Intensity-dependent Rabi model with a Kerr term: can a converged truncation be trusted?

A doublet (σz = ±1, σ₊ = σ₋† = |↑⟩⟨↓|) couples to an untruncated oscillator a. In units of a's quantum,
H = a†a + 4σz + 0.0005a†²a² + 0.51(a√(a†a) + √(a†a)a†)(σ₊ + σ₋).
Among the states that H connects to |0,↓⟩ (no quanta), the lowest level seems to settle when a few are kept. Is that plateau the sector's ground energy?

Bounds are rounded outwards (lower ones down, upper ones up). Gaps and percentages come from the printed numbers, and the percentage for the plateau is rounded up.

a√(a†a)σ₊ annihilates |0,↓⟩, and √(a†a)a†σ₊ and √(a†a)a†σ₋ alternately generate |0,↓⟩, |1,↑⟩, |2,↓⟩, |3,↑⟩, |4,↓⟩, …. In this chain d(n) = ⟨n|H|n⟩ and β(n) = ⟨n−1|H|n⟩², counting sites from 0.
|2j,↓⟩: d(2j) = 2j − 4 + 0.0005(2j)(2j−1) = 0.002j² + 1.999j − 4, β(2j) = 0.2601(2j)².
|2j+1,↑⟩: d(2j+1) = (2j+1) + 4 + 0.0005(2j+1)(2j) = 0.002j² + 2.001j + 5, β(2j+1) = 0.2601(2j+1)².
Thus d = −4, 5, −1.999, 7.003, 0.006, 9.01, 2.015, 11.021, … and β = 0, 0.2601, 1.0404, 2.3409, 4.1616, 6.5025, 9.3636, 12.7449, ….

Cut after sites 1, 2, 3, 4, 6 and 8, the chain gives the upper bounds −4.02880779, −4.03053387, −4.03074841, −4.03077359, −4.03077827 and −4.03077842.

Further along, a flat wave of alternating sign has about this energy:
n | (d(n) + d(n+1))/2 | β(n+1) | β(n+2) | mean d minus both √β
2 | 2.502 | 2.3409 | 4.1616 | −1.07
4 | 4.508 | 6.5025 | 9.3636 | −1.10
10 | 10.55 | 31.4721 | 37.4544 | −1.18
20 | 20.7 | 114.7041 | 125.8884 | −1.23
40 | 41.3 | 437.2281 | 458.8164 | −1.03
100 | 105.5 | 2653.2801 | 2706.0804 | 1.97
200 | 220.5 | 10508.3001 | 10613.1204 | 15.0
400 | 480.5 | 41824.3401 | 42033.2004 | 71.0

For any weight q > 0, a link can lower the energy by at most qψ(n)² + (β/q)ψ(n−1)², by a completed square. So H ≥ diag R, with R(n) = d(n) − q(n) − β(n+1)/q(n+1) and q(0) = 0. The weights q(2j) = 0.5(2j) and q(2j+1) = 0.6(2j+1) give
R(2j) = 0.002j² + 1.999j − 4 − 0.5(2j) − 0.4335(2j+1) = 0.002j² + 0.132j − 4.4335,
R(2j+1) = 0.002j² + 2.001j + 5 − 0.6(2j+1) − 0.5202(2j+2) = 0.002j² − 0.2394j + 3.3596.
So the lowest energy is E ≥ R(0) = −4.4335.

Now keep up to 8 sites exact. Beyond site 7, R(n) ≥ R(8) = −3.8735 ≥ x = −4.03079, so there the pivots of H − x, eliminated inwards by p(n) = d(n) − x − β(n+1)/p(n+1), are at least q(n). From q(8) = 4, rounding down:
p(7): 15.05179 − 16.6464/4 → 10.89019
p(6): 6.04579 − 12.7449/10.89019 → 4.87547
p(5): 13.04079 − 9.3636/4.87547 → 11.12023
p(4): 4.03679 − 6.5025/11.12023 → 3.45204
p(3): 11.03379 − 4.1616/3.45204 → 9.82824
p(2): 2.03179 − 2.3409/9.82824 → 1.7936
p(1): 9.03079 − 1.0404/1.7936 → 8.45072
p(0): 0.03079 − 0.2601/8.45072 → 0.00001
All are positive, so E ≥ −4.03079. Each row below is a separate certificate, whose pivots keep more digits than the worked ones. With S = d(0) − E ≈ 0.0308:
last site kept | lower (pivots) | upper (chain cut there) | gap/S | time
1 | −4.30 (tail) | −4.02 | 9.1 | 4 ms
2 | −4.17 (tail) | −4.03 | 4.5 | 4 ms
3 | −4.17 (tail) | −4.03 | 4.5 | 4 ms
4 | −4.030812 | −4.030773 | 0.0013 | 3 ms
6 | −4.03077918 | −4.03077827 | 3.0e-5 | 4 ms
7 | −4.030778461 | −4.030778398 | 2.0e-6 | 3 ms
(tail): set by the least R further out.

So the plateau is the lowest level, to within 0.0002% of S. The last trial state peaks on site 0, |0,↓⟩, with ⟨a†a⟩ ≈ 0.00610 and ⟨σz⟩ ≈ −0.993 (uncertified). The first bound is short by 1308% of S.